Bounds on ground-state correlations in the ionic Hubbard model on the chain at n = 1

Spin-½ electrons move on an infinite one-dimensional lattice with sites A and B in each cell. Each cell's bonds, with the far end's cell offset in brackets, are A–B, B–A(1). Each site has two bonds.

  H = −Σ_bonds t T_ij + Σ_sites [(U/2) q_i² + ε q_i],

with T_ij = Σ_σ (c†_iσ c_jσ + h.c.) and q_i = n_i − 1. Here t = 1 and U = 4; ε = −1 on A; ε = 1 on B. There is n = 1 electron per site, and e is the ground-state energy per site. What can be proved about ⟨q(A0)⟩ and ⟨S(A0)·S(B0)⟩, with S_i the spin at i, and about other local means, in any ground state averaged over the translations and point symmetries of H? Sites are named by position, so B1 is site B of cell 1.

Bounds and proved ranges are rounded outwards (lower ends down, upper ends up). Percentages and ratios come from the printed numbers.

Averaging also over spin rotations and the particle–hole symmetry changes none of the means bounded here. The state's expectation values (moments) have the given density, and obey four more kinds of constraint. Minimizing and maximizing a mean over all symmetric moments that do so is a semidefinite program, whose dual certifies the range.

Positivity: ⟨O†O⟩ ≥ 0 for every O on one bond, and for all linear combinations of the following. Operators are taken from windows: those of radius 0 to 6, counted in bonds, around the site B0 hold 1, 3, 5, 7, 9, 11 and 13 sites. The largest supplies c_i; b_i. That of radius 4 supplies S_i; {n_i, n_i²}; c_i c_i; c†_i c_j; c_i c_j; q_i c_j; S_i c_j; c†_i c_j c_j; S_i S_j; S_i c_l; q_i c_l. Here a pair i, j is a bond; l is two bonds from i; b_iσ = (2n_i,−σ − 1)c_iσ. Adjoints and all spin components are included. Positivity is also imposed for all O on the sites A0 B0 A1 and B0 A1 B1. These involve 733 moments and give e ≥ −0.6787.

Energy: a ground state lies below every trial state. Uncorrelated sites, filled at random so as to minimize just the on-site terms, have energy 0. A Hartree–Fock state (local spins up to 0.34, hardly any net spin) gives e ≤ −0.5407. Matrix-product states of bond dimension 16, 40 and 100 give e ≤ −0.6480, −0.6500 and −0.6502. So the moments' energy is held below −0.6502.

Stationarity: ⟨[H, O]⟩ = 0 for every number-conserving O. A search among O of low degree gave 30 independent equations with no new moments, raising the bound to −0.6774. Examples follow. We write P_ij = c†_i↑ c†_i↓ c_j↓ c_j↑ + h.c., X_ij = Σ_σ (c†_iσ c_jσ + h.c.)(n_i,−σ − ½), Y_ij = Σ_σ (c†_iσ c_jσ + h.c.)(n_i,−σ − n_j,−σ)², S_ij = ½ c†_i σ c_j + h.c. (σ being the Pauli matrices) and R_kij = c†_k↑ c†_k↓ (c_i↓ c_j↑ + c_j↓ c_i↑) + h.c.
O = Σ_σ c†_iσ c_jσ − h.c., with i = B1, j = A1, gives after merging equivalent terms
  −2⟨q(A1)⟩ + 2⟨q(B1)⟩ + 2⟨T(A1,B1)⟩ − 4⟨X(A1,B1)⟩ + 4⟨X(B1,A1)⟩ − ⟨T(A1,A2)⟩ + ⟨T(B0,B1)⟩ = 0.
From the best trial state's unrounded means these terms are about −0.34, −0.34, 2.06, −0.70, −0.70, 0.01 and 0.01, which cancel to two decimals. Without stationarity, the moments found at the lowest and highest ⟨q(A0)⟩ make it 1.13 and −0.95.
O = Σ_σ (n_i,−σ − ½) c†_iσ c_jσ − h.c., with i = B1, j = A1, gives after merging equivalent terms
  −1 + 2⟨q(B1)²⟩ − ⟨q(A1) q(B1)⟩ + 4⟨S(A1)·S(B1)⟩ + 2⟨P(A1,B1)⟩ + 2⟨X(B1,A1)⟩ + 2⟨Y(A1,B1)⟩ + ⟨X(B0,B1)⟩ − 0.5⟨q(B1) T(A1,A2)⟩ + 2⟨S(B1)·S(A1,A2)⟩ + ⟨R(B1,A1,A2)⟩ = 0.
From the best trial state's unrounded means these terms are about −1.00000, 0.54908, 0.13030, −1.12432, 0.17558, −0.35028, 1.72178, 0.03067, 0.10510, −0.43260 and 0.19462, with sum −0.00007. Without stationarity, the moments found at the lowest and highest ⟨q(A0)⟩ make it −0.08 and 0.22.

Stability: the state is a ground state of H − μN for some chemical potential μ, so ⟨O†[H − μN, O]⟩ ≥ 0. This is imposed for linear combinations of one-site operators from the window of radius 4. Particle–hole symmetry allows μ = 0, so they may add or remove particles. For Hermitian O it is the sum rule ⟨[O, [H, O]]⟩ ≥ 0:
  O = q(A0) gives 2⟨T(A0,B0)⟩ ≥ 0.

The table has the proved ranges as constraints are added, and then as some are weakened again.
constraints | ⟨q(A0)⟩ | ⟨S(A0)·S(B0)⟩ | seconds
single bonds and energy | −0.314 to 0.709 | −0.726 to −0.087 | <0.1
positivity and energy | 0.066 to 0.295 | −0.350 to −0.223 | 7
+ stationarity | 0.132 to 0.229 | −0.322 to −0.236 | 7
+ stability | 0.132 to 0.229 | −0.322 to −0.236 | 7
all four, with the mean-field ceiling −0.5407 | 0.085 to 0.288 | −0.356 to −0.143 | 7
no energy ceiling | 0.001 to 0.288 | −0.356 to 0.223 | 8
no energy ceiling and no stability | −0.885 to 0.605 | −0.363 to 0.250 | 6
For ⟨q(A0)⟩, stationarity narrows the range by 58%. With no ceiling it is 3.0 times as wide, and there stability cuts 81% of the range. For ⟨S(A0)·S(B0)⟩, stationarity narrows the range by 32%. With no ceiling it is 6.7 times as wide, and there stability cuts 5.5% of the range.

With all constraints, the proved ranges are these, beside uncertified values.
mean | bonds apart | proved range | best trial state | mean field
⟨q(A0)⟩ | 0 | 0.132 to 0.229 | 0.170 | 0.158
⟨T(A0,B0)⟩ | 1 | 0.975 to 1.113 | 1.030 | 0.942
⟨T(A0,B1)⟩ | 3 | −0.396 to −0.120 | −0.250 | −0.155
⟨S(A0)·S(B0)⟩ | 1 | −0.322 to −0.236 | −0.281 | −0.199
⟨S(A0)·S(B1)⟩ | 3 | −0.236 to 0.128 | −0.071 | −0.119
⟨q(A0) q(B0)⟩ | 1 | −0.175 to −0.107 | −0.130 | −0.140
⟨q(A0) q(B1)⟩ | 3 | −0.115 to 0.027 | −0.035 | −0.029
⟨P(A0,B0)⟩ | 1 | 0.078 to 0.101 | 0.088 | 0.106
⟨P(A0,B1)⟩ | 3 | −0.033 to 0.043 | 0.003 | 0.002

The sign of the spin correlation is antiferromagnetic for ⟨S(A0)·S(B0)⟩, and left open for ⟨S(A0)·S(B1)⟩. The ranges exclude the mean-field value of ⟨T(A0,B0)⟩, ⟨S(A0)·S(B0)⟩ and ⟨P(A0,B0)⟩. The energy itself is known to 4.2% of the 0.6502 gained over the uncorrelated sites: −0.6774 ≤ e ≤ −0.6502.